Delsarte–Yudin bounds for 64 axes on ℝP³ with the dome-shaped repulsion max(0, 1 − (r/0.8)²)²

N = 64 undirected axes in ℝ⁴ act as classical particles. Two at an angle θ have the distance r = sin θ. (As unit quaternions they are orientations of a rigid body, and θ is half the rotation angle.) The energy E sums max(0, 1 − (r/0.8)²)² over all 2016 pairs, and E₀ is its minimum. Particles may coincide.

Bounds are rounded outwards (lower ones down, upper ones up). Gaps and the slack on the trial come from the printed bounds, and shares of the slack are rounded so that they add up.

Write max(0, 1 − (r/0.8)²)² as f(t), with t = cos²θ. The zonal polynomials of ℝP³ are P₁ = (4t − 1)/3, P₂ = (16t² − 12t + 1)/5, P₃ = (64t³ − 80t² + 24t − 1)/7, P₄ = (256t⁴ − 448t³ + 240t² − 40t + 1)/9, P₅ = (1024t⁵ − 2304t⁴ + 1792t³ − 560t² + 60t − 1)/11, … By the addition theorem, each structure factor S_k = 1 + (1/32) Σ_pairs P_k(t) is a sum of squares. For h = Σ c_k P_k,
E = 2048 c₀ − 32 h(1) + Σ_pairs (f − h) + 32 Σ_(k≥1) c_k S_k,
so E₀ ≥ 2048 c₀ − 32 h(1) if h ≤ f and c₁, c₂, … ≥ 0. Numerically f = 0.0566 + 0.357 P₁ + 0.450 P₂ + 0.189 P₃ − 0.0431 P₄ − 0.0330 P₅ + 0.0286 P₆ + … The negative P₄ term rules out h = f.

Linear programs find h, and interval arithmetic proves h ≤ f. The dual optimum (uncertified) gives a particle w partners at each contact point t, and its first negative S_k shows the least degree worth trying next. Up to degree 1 nothing beats h = 0 noticeably.
degree | t (w) with w ≥ 0.01 | f(t) | lower bound | next S_k ≤ −0.002 (k ≤ 20) | seconds
2 | 0 (30.9), 0.467 (32.1) | 0, 0.028 | 28.5 | S₃ = −6.7 | 0.03
3 | 0.033 (32.8), 0.427 (28.4), 1 (1.8) | 0, 0.011, 1 | 67.21 | S₆ = −1.9 | 0.03
6 | 0 (15.1), 0.055 (16.5), 0.413 (29.5), 1 (1.9) | 0, 0, 0.007, 1 | 67.88 | – | 0.04

The best of 300 descents puts the particles on 23 sites, to within r = 0.02: 18 sites holding 3 and 5 sites holding 2. Between sites t runs from 3×10⁻⁷ to 0.705. Its S_k start 0.0048, 0.020, 0.080, 7.5, 2.0, 0.76. Its verified energy gives 67.88 ≤ E₀ ≤ 71.02. Random positions average 114.18, so the correlation energy (the amount that the upper bound saves) is 43.16. Relative to the correlation energy, the gap is 99% at degree 2, 8.8% at 3 and 7.3% at 6.

A short certificate is exactly
h = 0.04869 + 0.3189 P₁ + 0.4221 P₂ + 0.196 P₃ + 0.0143 P₆,
with h ≤ f proved on 9 subintervals. It has h(1) = 0.99999 against f(1) = 1, so E₀ ≥ 67.71. Its slack on the trial is 3.31. From unrounded values, the S_k supply 35.4% of that, including S₂ (8.0%), S₃ (15.3%) and S₆ (10.6%). The table shares out the rest, assigning the trial's pairs to the nearest local minimum of f − h.
t | P₁, P₂, P₃, P₆ | f | h | pairs | share of slack
0 | −0.333, 0.2, −0.143, 0.077 | 0 | −0.00009 | 742 | 2.9%
0.055 | −0.26, 0.078, 0.013, −0.079 | 0 | −0.00008 | 295 | 11.2%
0.413 | 0.217, −0.245, −0.032, −0.094 | 0.00686 | 0.00677 | 920 | 50.5%
1 | 1, 1, 1, 1 | 1.00000 | 0.99999 | 59 | under 0.1%

The same h gives E₀ ≥ 0.024345N² − 0.499995N for every N.
N | lower | trial's sites × occupancy | upper
62 | 62.58 | 16×3 + 7×2 | 66.20
63 | 65.12 | 18×3 + 4×2 + 1×1 | 68.71
64 | 67.71 | 18×3 + 5×2 | 71.02
65 | 70.35 | 19×3 + 4×2 | 73.51
66 | 73.04 | 20×3 + 3×2 | 76.34

Must particles come close? If all pairs have r ≥ r₀, h ≤ f is only needed there, and degree 20 gives E ≥ 68.03 for r₀ = 0.05, E ≥ 68.55 for r₀ = 0.1 and E ≥ 72.51 for r₀ = 0.2. The last exceeds the upper bound, so every ground state has a pair with r < 0.2.